The spatial extent of AlN⁻ from energy bounds alone

AlN⁻ has a bond of 1.71 Å, with z pointing from Al to N. Ĥ is the Coulomb Hamiltonian of 9 electrons (12 more are frozen) in 8 orbitals: 5σ² 6σ² 2π⁴ 7σ¹ of Hartree–Fock (ROHF) in aug-cc-pVDZ, and the 3 virtual combinations closest to the STO-3G space. Its rounded integrals define a finite-basis problem, not the continuum one. Energies are in mEh, with totals counted from E(ROHF) = −296.272 Eh. The spin-averaged Fock levels are 5σ −720 (84% on N), 6σ −144 (94% on Al), 2π −123 (83% on N), 7σ 45 (88% on N), 3π 463 (83% on Al) and 8σ 793 (76% on Al). Percentages are uncertified weights of orbitals on atoms and, below, of vectors in excitations i → a of the ROHF determinant (only the largest are listed).

ψ is the lowest of 616 ²A₁ states (in C₂v), and A is the spatial extent, Σr² over the 9 active electrons, about the centre of nuclear charge (in a₀²). Operators are projected on these states. Enclose ⟨A⟩ in ψ from the concavity of the lowest energy of Ĥ + λA, using a sharp floor under the second level and these trial states, found anew at each λ in fixed orbitals: configuration interaction truncated by excitation rank. Bounds are rounded outwards. Widths are taken from the printed bounds; other table entries, intermediate steps and diagnostics use unrounded values.

As exceptions, the worked example's bounds on ⟨A⟩, its δ, each λ* and ratios quoted in the text come from the printed numbers. The Ritz bound U is rounded up, and Temple's L down.

Shell by shell, ROHF gives 2×5.565 (5σ) + 2×14.546 (6σ) + 4×8.640 (2π) + 9.356 (7σ) ≈ 84.14. A's spectrum lies between A₋ = 53.8 and A₊ = 95.2. With ψ as a trial state, the lowest ²A₁ level of Ĥ + λ(A − 84.1) obeys E₀(λ) ≤ E₀(0) + λ(⟨A⟩ − 84.1). So ⟨A⟩ is enclosed by a Ritz bound U ≥ E₀(0) and Temple's L = E − σ²/(β − E) ≤ E₀(±λ), where E and σ are a trial state's mean energy and spread. β is the second level (at λ = 0, 64% 6σ → 7σ) rounded down, and is proved by an untimed Cholesky factorization after lifting the lowest state. λ is in mEh per a₀².

CISDTQ5 (588 functions) has U = −63.200. At λ = 2, L = −67.1336 − 6.2405²/(35 + 67.1336) ≈ −67.515, so ⟨A⟩ ≥ 84.1 + (−67.515 + 63.200)/2 ≈ 81.94. At λ = −2, L = −60.3085 − 5.3249²/(52 + 60.3085) ≈ −60.561, so ⟨A⟩ ≤ 84.1 + (−63.200 + 60.561)/2 ≈ 82.79.
λ | E | σ | β | L | ⟨A⟩
−10 | −57.362 | 4.08 | 91 | −57.475 | ≤ 83.53
−5 | −57.734 | 4.76 | 66 | −57.918 | ≤ 83.05
−2 | −60.309 | 5.32 | 52 | −60.561 | ≤ 82.79
−1 | −61.629 | 5.54 | 47 | −61.912 | ≤ 82.82
−0.5 | −62.383 | 5.65 | 45 | −62.680 | ≤ 83.06
0 | −63.200 | 5.76 | 43 | −63.514 | –
0.5 | −64.083 | 5.88 | 41 | −64.413 | ≥ 81.67
1 | −65.032 | 6.00 | 39 | −65.379 | ≥ 81.92
2 | −67.134 | 6.24 | 35 | −67.515 | ≥ 81.94
5 | −75.104 | 6.99 | 24 | −75.598 | ≥ 81.62
10 | −93.811 | 8.17 | 8 | −94.467 | ≥ 80.97

Summed over excited states, the uncertified curvature −E₀″(0) is χ = 2×3.15²/107 (64% 6σ → 7σ) + 2×2.14²/546 (35% 5σ → 7σ) + 2×2.18²/602 (33% 6σ → 8σ) + 2×2.00²/678 (31% 6σ → 8σ) + … ≈ 0.261. If the uncertainty δ = U − L(0) = 0.314 and χ stayed constant, ±λ would give a width of 2δ/λ + χλ, which is least, 0.81, at λ* = √(0.628/0.261) ≈ 1.6. Of the actual 0.85, rounding aside, about 62% comes from curvature, 37% from the errors of L and the rest from the error of U.

For each trial space, trying round λ in a range set by λ*, the excitation gap and A's spread, and with the width in units of 1.74, the distance from ROHF's 84.14 to the uncertified true 82.40:
trial | dimension | ms each | δ | λ* | best λ tried | lower | upper | width
ROHF | 1 | <0.1 | 1500 | 110 | 5, −20 | A₋ | A₊ | 24
CIS | 12 | 0.4 | 1400 | 100 | ±20 | A₋ | A₊ | 24
CISD | 79 | 0.6 | 120 | 30 | ±20 | 67 | 87 | 11
CISDT | 258 | 3 | 33 | 16 | ±20 | 76.8 | 84.8 | 4.6
CISDTQ | 478 | 12 | 5.6 | 6.6 | ±5 | 80.0 | 83.8 | 2.2
CISDTQ5 | 588 | 20 | 0.31 | 1.6 | ±2 | 81.94 | 82.79 | 0.49
CISDTQ56 | 614 | 21 | 0.023 | 0.42 | ±0.5 | 82.28 | 82.51 | 0.13

From CISDTQ5 to CISDTQ56, δ shrinks 13-fold and the width 3.7-fold. The ROHF value, 84.137, is first excluded by CISDTQ, and CISDTQ56 proves that correlation in this space lowers ⟨A⟩ by 1.62 to 1.86 a₀². Of the uncertified shift, −1.74, changes of occupation (chiefly 6σ −0.094, 2π −0.099, 7σ +0.066, 3π +0.116 and 8σ +0.019) supply −0.72. The other −1.02 is off-diagonal, A_pq times the density matrix, with its largest term from 6σ–7σ (2×2.55×(−0.204) ≈ −1.0).

Varying Al–N, with new orbitals but λ kept near its best value above, CISDTQ56 gives:
Al–N | ROHF value | β − U | δ | λ | lower | upper
1.50 Å | 77.24 | 105 | 0.022 | ±0.5 | 75.52 | 75.76
1.71 Å | 84.14 | 106 | 0.023 | ±0.5 | 82.28 | 82.51
2.00 Å | 96.07 | 112 | 0.011 | ±0.2 | 94.22 | 94.39
2.30 Å | 110.98 | 117 | 0.0030 | ±0.2 | 109.044 | 109.133
2.70 Å | 134.58 | 107 | 0.00080 | ±0.2 | 132.080 | 132.168

So ⟨A⟩ rises at each step from 1.50 Å to 2.70 Å.